Gap of an XYZ ferromagnet at its factorizing field on the diamond lattice

Spins ½ sit on the diamond lattice (each site has 4 neighbours). H sums a term h over the bonds: P + 2Q, where P projects on 3|↑↑⟩ − 5|↓↓⟩ and Q on the singlet. Bound the least nonzero level Δ in the limit of large tori.

All bounds are rounded outwards (lower ones down, upper ones up). The percentage width comes from the printed bounds.

In Pauli matrices, h = 3/4 − (49/68)XX′ − (19/68)YY′ − (1/4)ZZ′ − (2/17)(Z + Z′). The two uniform products of |↑⟩ ± (√15/5)|↓⟩ have zero energy, and overlap by 1/4 per site.

Upper bounds. Call one ground state's spin 0 and the orthogonal spin 1. Then h gives 01 the energy 49/34 and 11 the energy 2/17, with amplitude −19/34 for 01 ↔ 10 and −√15/17 for 01 ↔ 11. Waves of a few flips become orthogonal to both ground states on large tori. One flip spread evenly over all sites costs 4 × 15/17 = 60/17. The normalized uniform waves of one flip and two on bonds have the matrix [[60/17,−2√30/17], [−2√30/17,149/17]], whose lowest level gives Δ ≤ 3.46. Bloch waves of all configurations within 1, 2 moves of one flip (6, 30 per cell, 0.02 s) give 3.46, 3.45, and 98.1% of the best one's weight is on single flips. Allowing up to 4 moves gains nothing in the first 3 digits.

Lower bounds come from H² ≥ γH. In H², products of disjoint bonds are ≥ 0, and adjacent ones obey {h,h′} ≥ −c(h + h′), with c set by the worse parity sector of three spins:
on ↓↑↑, ↑↓↑, ↑↑↓, ↓↓↓: h + h′ = [[43,−34,0,−15], [−34,68,−34,0], [0,−34,43,−15], [−15,0,−15,50]]/34, {h,h′} = [[612,−1462,1381,−885], [−1462,2312,−1462,1020], [1381,−1462,612,−885], [−885,1020,−885,1250]]/1156, c = 0.5260 ≤ 0.526
Also h ≤ h² ≤ 2h. So each bond is left with γ = 1 − 6 × 0.526 ≈ −2.2, which proves nothing.

Knabe's argument squares the star of bonds at each site, which counts each adjacent pair once and each h² twice. The star of 4 has gap ≥ 1.057 (a root of 1156x⁴ − 16796x³ + 80609x² − 142264x + 78720). Then each bond is left with γ = 1.057 + 1.057 − 2, and Δ ≥ 0.114.
The hexagons of bonds have gap ≥ 1.433. Square each instead, with weight 1/2 so that no product is overcounted, correct the count of h², and pay c for the adjacent pairs left over. Then each bond is left with γ = 3 × 1.433 − 4, and Δ ≥ 0.299.

A semidefinite program instead splits H² − γH, sharing out its nearby products and each P and Q among clusters so that every cluster's operator is ≥ 0:
clusters added | shapes so far | unknown weights | Δ ≥ | seconds
three connected sites | 1 | 2 | fails (≈ −1.4) | 0.01
a site with its neighbours and all their mutual bonds | 2 | 5 | 0.910 | 0.02
loops of 6 sites | 3 | 10 | 2.89 | 0.06
all connected sets of 4 | 6 | 25 | 2.89 | 0.09
all connected sets of 5 | 12 | 87 | 2.94 | 0.2
Without the products of disjoint bonds, the last row would give 0.910.

So 2.94 ≤ Δ ≤ 3.45, a width of 15% of the upper bound.